A wire network of nine cells at flux 3/10 per square

1 1 · ·
2 3 4 5
6 7 8 9

Equal digits mark the unit squares of one cell, and thin wires follow the cells' outlines. With f = 3/10 flux quanta per square, bound the lowest eigenvalue λ of (−i d/ds − a)², where a is the vector potential along a wire and junctions are Kirchhoff. In a superconductor, λ sets the Little–Parks shift of Tc.

Bounds are rounded outwards (lower ones down, upper ones up). Percentages come from the printed bounds.

From the picture's lower left corner, the junctions are at A(0, 2), B(1, 2), C(2, 2), D(3, 2), E(0, 1), F(1, 1), G(2, 1), H(3, 1), I(4, 1), J(1, 0), K(2, 0), L(3, 0). A ring of length P whose flux is δ from an integer costs at least (2πδ/P)². Share out each wire's kinetic energy among rings:

cells enclosed | wires | P | flux | level | share | share×level ≥
1 | AB AC BC | 6 | 3/5 | 4π²/225 | 1/2 | 0.087
2 | AB AE BF EF | 4 | 3/10 | 9π²/400 | 1/4 | 0.055
4 | CD CG DH GH | 4 | 3/10 | 9π²/400 | 1/4 | 0.055
5 | DH DI HI | 4 | 3/10 | 9π²/400 | 1/4 | 0.055
9 | HI HL IL | 4 | 3/10 | 9π²/400 | 1/4 | 0.055
2, 6 | AB AE BF EJ FJ | 6 | 3/5 | 4π²/225 | 1/4 | 0.043
4, 5 | CD CG DI GH HI | 6 | 3/5 | 4π²/225 | 1/4 | 0.043
5, 9 | DH DI HL IL | 6 | 3/5 | 4π²/225 | 1/4 | 0.043
6, 7 | EF EJ FG GK JK | 6 | 3/5 | 4π²/225 | 1/4 | 0.043
7, 8 | FG FJ GH HL JK KL | 6 | 3/5 | 4π²/225 | 1/4 | 0.043
8, 9 | GH GK HI IL KL | 6 | 3/5 | 4π²/225 | 1/4 | 0.043
1, 2, 3, 6 | AC AE CG EJ FG FJ | 10 | 3/2 | π²/100 | 1/4 | 0.024
1, 2, 3, 7 | AC AE CG EF FJ GK JK | 10 | 3/2 | π²/100 | 1/4 | 0.024
3, 4, 5, 8, 9 | BC BF CD DI FG GK IL KL | 10 | 3/2 | π²/100 | 1/4 | 0.024
3, 4, 6, 7, 8 | BC BF CD DH EF EJ HL JK KL | 10 | 3/2 | π²/100 | 1/4 | 0.024

No wire's shares may exceed 1 in all, and each wire collects share×level from every ring through it. The phase θ is for later.

wire | cells beside it | ℓ | θ = 2πf∫x dy | share used | cost per probability
AB | 1, 2 | 1 | 0 | 1 | 0.087 + 0.055 + 0.043 = 0.185
AC | 1 | 4 | −6π/5 | 1 | 0.087 + 0.024 + 0.024 = 0.135
AE | 2 | 1 | 0 | 1 | 0.055 + 0.043 + 0.024 + 0.024 = 0.146
BC | 1, 3 | 1 | 0 | 1 | 0.087 + 0.024 + 0.024 = 0.135
BF | 2, 3 | 1 | −3π/5 | 1 | 0.055 + 0.043 + 0.024 + 0.024 = 0.146
CD | 4 | 1 | 0 | 1 | 0.055 + 0.043 + 0.024 + 0.024 = 0.146
CG | 3, 4 | 1 | −6π/5 | 1 | 0.055 + 0.043 + 0.024 + 0.024 = 0.146
DH | 4, 5 | 1 | −9π/5 | 1 | 0.055 + 0.055 + 0.043 + 0.024 = 0.177
DI | 5 | 2 | −12π/5 | 1 | 0.055 + 0.043 + 0.043 + 0.024 = 0.165
EF | 2, 6 | 1 | 0 | 1 | 0.055 + 0.043 + 0.024 + 0.024 = 0.146
EJ | 6 | 2 | 0 | 1 | 0.043 + 0.043 + 0.024 + 0.024 = 0.134
FG | 3, 7 | 1 | 0 | 1 | 0.043 + 0.043 + 0.024 + 0.024 = 0.134
FJ | 6, 7 | 1 | −3π/5 | 1 | 0.043 + 0.043 + 0.024 + 0.024 = 0.134
GH | 4, 8 | 1 | 0 | 1 | 0.055 + 0.043 + 0.043 + 0.043 = 0.184
GK | 7, 8 | 1 | −6π/5 | 1 | 0.043 + 0.043 + 0.024 + 0.024 = 0.134
HI | 5, 9 | 1 | 0 | 1 | 0.055 + 0.055 + 0.043 + 0.043 = 0.196
HL | 8, 9 | 1 | −9π/5 | 1 | 0.055 + 0.043 + 0.043 + 0.024 = 0.165
IL | 9 | 2 | −12π/5 | 1 | 0.055 + 0.043 + 0.043 + 0.024 = 0.165
JK | 7 | 1 | 0 | 1 | 0.043 + 0.043 + 0.024 + 0.024 = 0.134
KL | 8 | 1 | 0 | 1 | 0.043 + 0.043 + 0.024 + 0.024 = 0.134

The cheapest wire bounds the whole, so λ ≥ 0.134, set by EJ, FG, FJ, GK, JK and KL. From above, London's trial state has constant modulus. If its phase winds (1, 0, 0, 1, 0, 0, 1, 0, 0) times around the cells, its loop currents 2πj obey Kirchhoff's equations, with lengths as resistances and winding − flux as the source:

6j₁ − j₂ − j₃ = 1 − 3/5
−j₁ + 4j₂ − j₃ − j₆ = −3/10
−j₁ − j₂ + 4j₃ − j₄ − j₇ = −3/10
−j₃ + 4j₄ − j₅ − j₈ = 1 − 3/10
−j₄ + 4j₅ − j₉ = −3/10
−j₂ + 4j₆ − j₇ = −3/10
−j₃ − j₆ + 4j₇ − j₈ = 1 − 3/10
−j₄ − j₇ + 4j₈ − j₉ = −3/10
−j₅ − j₈ + 4j₉ = −3/10

Thus j ≈ (0.05330, −0.07647, −0.00374, 0.15347, −0.06053, −0.05543, 0.15475, −0.02184, −0.09559), and Σj×(right side) ≈ 0.3312. Times 4π², over the total length 26, this gives λ ≤ 0.5029. The windings (1, 0, 0, 0, 1, 0, 1, 0, 0) give the next-lowest value, 0.5136.

Solving on each wire gives an exact count. The levels below k² number Σ⌊kℓ/π⌋ plus the negative pivots of the Hermitian matrix with diagonal Σ cot kℓ and off-diagonals −Σexp(iθ)/sin kℓ.

Here every kℓ is below π, so only the pivots count.

k | pivots, A to L | count
0.5423 | 2.64, 3.56, 3.25, 2.69, 1.59, 2.60, 2.24, 3.90, 1.33, 1.16, 1.31, 0.030 | 0
0.5424 | 2.64, 3.55, 3.25, 2.69, 1.59, 2.59, 2.22, 3.89, 1.32, 1.14, 1.25, −0.119 | 1

The count gives 0.29408 ≤ λ ≤ 0.29420. The rings reach 46% of that upper bound, and London's exceeds it by 71%.

The three methods at this and other fields:

flux f | rings' bound, best shares | λ | London's bound | windings
1/20 | 0.0175 | 0.0294 to 0.0295 | 0.0298 | (0, 0, 0, 0, 0, 0, 0, 0, 0)
1/10 | 0.0641 | 0.113 to 0.114 | 0.119 | (0, 0, 0, 0, 0, 0, 0, 0, 0)
1/5 | 0.137 | 0.270 to 0.271 | 0.371 | (1, 0, 0, 0, 0, 0, 0, 0, 0)
3/10 | 0.141 | 0.29408 to 0.29420 | 0.503 | (1, 0, 0, 1, 0, 0, 1, 0, 0)
2/5 | 0.0873 | 0.265 to 0.266 | 0.561 | (1, 0, 0, 1, 0, 0, 1, 0, 1)
1/2 | 0.153 | 0.232 to 0.233 | 0.472 | (1, 0, 1, 0, 1, 1, 0, 1, 0)